Frustrating spins 1 on an 8-site fragment of the face-centred cubic lattice

All 8 sites have spin s = 1. H = Σ J Sᵢ·Sⱼ over 15 bonds:
J = 1 on 1–5, 2–4, 2–5, 3–5, 4–6, 4–7, 4–8, 5–7
J = x on 1–2, 2–3, 2–6, 2–7, 3–7, 6–7, 7–8
As x rises from 0, bound the first point x* at which the ground state's total spin changes.

Bounds are rounded outwards (lower ones down, upper ones up), and the intercepts and slopes of the states' lines are rounded up. Percentages come from the printed bounds.

Write H = A + xB. For x ≤ 0, Lieb–Mattis applies to the sublattices {1,2,3,6,7,8} and {4,5}, of spins 6×1 = 6 and 2×1 = 2, so S = 4. Let E be the lowest energy with S = 4, and F that of the other 8 sectors. Certified diagonalization (<0.1 s) gives, at x = 0:
S | multiplets | energy ≥ | slope ⟨B⟩ ≤
0 | 91 | −7.331 | −0.030
1 | 232 | −8.108 | 1.881
2 | 280 | −8.763 | 3.550
3 | 238 | −9.354 | 5.167
4 | 154 | −9.899 | 6.768
5 | 76 | −6.452 | 6.724
6 | 28 | −2.377 | 6.691
7 | 7 | 2.438 | 6.751
The one sector left out has energy ≥ 7.999.

Split B into solvable pieces, with S(…) summing spins:
  0.5 S₂·S(1,3,6,7) ≥ −0.5×1×(4 + 1) = −2.5; likewise S₇·S(2,3,6,8)
  0.5 S₂·S(1,3,6) ≥ −0.5×1×(3 + 1) = −2; likewise S₇·S(3,6,8)
Pairs in several pieces get their full J: 2×0.5 = 1 on 1–2, 2–3, 2–6, 2–7 (and pairs equivalent by symmetry). So B ≥ −2×2.5 − 2×2 = −9. By Weyl, F ≥ −9.354 − 9x while E's state at x = 0 gives E ≤ −9.898 + 6.768x, so x* ≥ 0.544/15.768 ≥ 0.0345.

E and F are concave, so they lie above their chords and below their states' lines ⟨A⟩ + x⟨B⟩. The spin holds while one of E's lines is under F's chords, and has changed once one of F's lines is under E's chords. A coarse scan first finds the spin changed at x = 0.5, so start there.
x = 0.5: E ≥ −6.59 with line −9.731 + 6.284x, and F ≥ −8.362 (S = 0) with line −6.495 − 3.732x.
  −9.898 + 6.768x minus F's chord is −0.544 at 0 and 1.848 at 0.5, so x* ≥ 0.5×0.544/2.392 ≥ 0.11.
  −6.495 − 3.732x minus E's chord is 3.404 at 0 and −1.771 at 0.5, so x* ≤ 0.5×3.404/5.175 ≤ 0.33.
x = 0.2: E ≥ −8.553 with line −9.889 + 6.686x, and F ≥ −8.366 (S = 3) with line −9.3 + 4.676x.
  [0, 0.2] is safe: at worst, at 0.2, −8.551 < −8.366.
  −9.889 + 6.686x minus F's chord is −0.1858 at 0.2 and 1.816 at 0.5, so x* ≥ 0.2 + 0.3×0.1858/2.0018 ≥ 0.227.
  −9.3 + 4.676x minus E's chord is 0.1882 at 0.2 and −0.372 at 0.5, so x* ≤ 0.2 + 0.3×0.1882/0.5602 ≤ 0.301.
x = 0.35: E ≥ −7.558 with line −9.856 + 6.568x, and F ≥ −7.881 (S = 1) with line −7.528 − 1.008x.
  −9.889 + 6.686x minus F's chord is −0.1858 at 0.2 and 0.3321 at 0.35, so x* ≥ 0.2 + 0.15×0.1858/0.5179 ≥ 0.253.
  −9.3 + 4.676x minus E's chord is 0.1882 at 0.2 and −0.1054 at 0.35, so x* ≤ 0.2 + 0.15×0.1882/0.2936 ≤ 0.297.
x = 0.27: E ≥ −8.087 with line −9.878 + 6.641x, and F ≥ −8.049 (S = 3) with line −9.224 + 4.355x.
  [0.2, 0.27] is safe: at worst, at 0.27, −8.084 < −8.049.
  −9.878 + 6.641x minus F's chord is −0.03593 at 0.27 and 0.32735 at 0.35, so x* ≥ 0.27 + 0.08×0.03593/0.36328 ≥ 0.2779.
  −9.224 + 4.355x minus E's chord is 0.03885 at 0.27 and −0.14175 at 0.35, so x* ≤ 0.27 + 0.08×0.03885/0.1806 ≤ 0.2873.
x = 0.29: E ≥ −7.9535 with line −9.8746 + 6.6247x, and F ≥ −7.9627 (S = 3) with line −9.185 + 4.215x.
  −9.8746 + 6.6247x minus F's chord is −0.036931 at 0.27 and 0.009263 at 0.29, so x* ≥ 0.27 + 0.02×0.036931/0.046194 ≥ 0.2859.
  −9.185 + 4.215x minus E's chord is 0.04005 at 0.27 and −0.00915 at 0.29, so x* ≤ 0.27 + 0.02×0.04005/0.0492 ≤ 0.2863.

So 0.2859 ≤ x* ≤ 0.2863. The width is 0.14% of the lower end, and Weyl's bound reached 12% of that end. To first order in x, S = 3 would cross at (−9.354 + 9.899)/(6.768 − 5.167) ≈ 0.340. Classical spins start to cant near 0.282. Further diagonalization finds a ground state with S = 3 at x = 0.287; S = 0 at x = 0.5, 1, 1.5, 2, 3, 5 and 10.